Temple's bound for an electron and 13 charges in a centred icosahedron

Centre 1 (charge 1) is at the origin; centres 2–13 (charge −0.1) are 3 from the origin along the cyclic shifts of (0,±2,±(√5+1)). They are held fixed. An electron in ℝ³, at distances r₁, …, r₁₃ from them, has H = −½Δ − 1/r₁ + 0.1/r₂ + … + 0.1/r₁₃ in atomic units. We enclose its ground energy E from a trial function's mean ⟨H⟩ and variance σ².

Bounds are rounded outwards (lower ones down, upper ones up), and gaps come from the printed numbers. Each basis's ⟨H⟩ and Eckart's numerator are rounded up, and ρ and Eckart's denominator down.

The point group Ih makes the sites within {2–13} equivalent. The distances, which the sums use unrounded, are
site | to 1 | to 2–13 | others' charge/distance, summed | ⟨H⟩ in its 1s orbital
1 | – | 3 (×12) | −0.400 | −0.104
2 | 3 | 3.15 (×5), 5.10 (×5), 6 | 0.0602 | –

The ground state has no node, so the group leaves it unchanged, and all trial functions below are invariant too. If ρ is at most the next level of that symmetry, then ⟨(H−E)(H−ρ)⟩ ≥ 0, so E ≥ ⟨H⟩ − σ²/(ρ − ⟨H⟩) once ⟨H⟩ < ρ. Birman–Schwinger with N Sturmian shells on each of the 13 sites and a bounded tail certifies these floors under the first three such levels:
N | lowest | second | third | time
2 | −0.312 | −0.0556 | −0.0556 | 10 ms
4 | −0.200 | −0.0201 | −0.0201 | 30 ms
6 | −0.159 | −0.0103 | −0.0103 | 30 ms
8 | −0.140 | −0.00618 | −0.00618 | 30 ms
12 | −0.122 | −0.00296 | −0.00296 | 0.1 s
20 | −0.1112 | −0.001134 | −0.001134 | 1.6 s
So take ρ = −0.00114.

As a first trial function u, add up
2e^(−0.02r₁²) + 4e^(−0.1r₁²) + 10e^(−0.6r₁²).
With T = −½Δ and V = T − H, normalized u has ⟨T⟩ = 0.1247, ⟨V⟩ = 0.1555, ‖Tu‖² = 0.0937, 2⟨Tu,Vu⟩ = 0.2558 and ⟨V²⟩ = 0.2582. So ⟨H⟩ is in [−0.0308, −0.0307] and σ² = ‖Hu‖² − ⟨H⟩² ≈ 0.0937 − 0.2558 + 0.2582 − 0.0009, from unrounded integrals, is at most 0.0952, which gives E ≥ −0.0308 − 0.0952/0.02956 ≥ −3.26.

Now give each site Gaussians with exponents 0.005×2.5ʲ, j = 0–31 for s, 1–10 for p, 1–6 for d and 2–4 for f, and keep their combinations of that symmetry; the interval integrals take 25 s. Temple uses the Ritz vector, and Lehmann's bound is Temple's maximized over the basis, which grows in j or in angular momentum, whichever gives the smaller σ². The split is the percentage of σ² within 0.25 of a site, from 0.25 to 2.5, and beyond 2.5 (uncertified).
basis | size | ⟨H⟩ | σ² ≤ | split | Temple | Lehmann | its gap/(−E)
s, j≤3 | 8 | 0.002814 | 0.112 | 42/56/2 | none | none | –
sp, j≤3 | 11 | −0.003641 | 0.128 | 44/53/3 | −51.18317 | −50.09106 | 47553%
spd, j≤3 | 14 | −0.01578 | 0.152 | 47/51/2 | −10.3983 | −9.6206 | 9119%
spdf, j≤3 | 16 | −0.02287 | 0.166 | 49/48/3 | −7.6621 | −6.8928 | 6522%
spdf, j≤6 | 29 | −0.09653 | 0.256 | 86/14/<1 | −2.7803 | −2.0026 | 1810%
spdf, j≤10 | 41 | −0.1052 | 0.0722 | 99/1/<1 | −0.800 | −0.656 | 523%
spdf, j≤15 | 51 | −0.1053 | 0.00788 | 100/<1/<1 | −0.181 | −0.177 | 68%
spdf, j≤20 | 61 | −0.10532 | 0.000805 | 100/<1/<1 | −0.1131 | −0.1129 | 7.2%
spdf, j≤25 | 71 | −0.105329 | 8.35×10⁻⁵ | 98/2/<1 | −0.10614 | −0.10612 | 0.75%
spdf, j≤31 | 83 | −0.1053297 | 7.29×10⁻⁶ | 76/24/<1 | −0.105400 | −0.105395 | 0.062%
In the last row Temple's bound is 7.29×10⁻⁶/0.104 ≈ 7.0×10⁻⁵ under ⟨H⟩, and beats the Sturmian floor −0.1112.

Raising the top exponent from 4.4×10⁷ to 1.1×10¹⁰ divides σ² by 11 and lifts Temple's bound by 0.00074, while the unrounded ⟨H⟩ moves by less than 10⁻⁹. A missing cusp costs variance in proportion to (charge × ψ)² at the site. The best ψ has |ψ| = 0.55 at {1} and |ψ| = 0.028 at {2–13}, which, counting every site, predicts shares of 100% and <1%; within 0.25 of the sites, the row spdf, j≤15 has 100% and <1%.

Leaving out some of the 83 functions moves the two unrounded bounds as follows:
left out | ⟨H⟩ rises by | Lehmann falls by
j>10 | 5.9×10⁻⁵ | 0.55
exponents up to 0.0125 | <10⁻⁸ | 5.9×10⁻⁸
p | 2.2×10⁻⁶ | 0.00015
d | 2.1×10⁻⁷ | 1.5×10⁻⁵
f | <10⁻⁸ | 8.7×10⁻⁷
those on {1} | 0.037 | 2.9
those on {2–13} | 9.1×10⁻⁵ | 0.0047

With ρ = −0.0556 from N = 2, Temple's last gap would be 0.00015 in place of 7.0×10⁻⁵. Lehmann's method can't use the third floor, −0.00114, as the second Ritz value, 0.01310, isn't clearly under it. By Eckart's inequality, at most (⟨H⟩ − E)/(ρ − E) ≤ 6.6×10⁻⁵/0.104 ≤ 0.00064 of the last Ritz vector's squared norm lies outside the true state. Altogether −0.105395 ≤ E ≤ −0.1053297.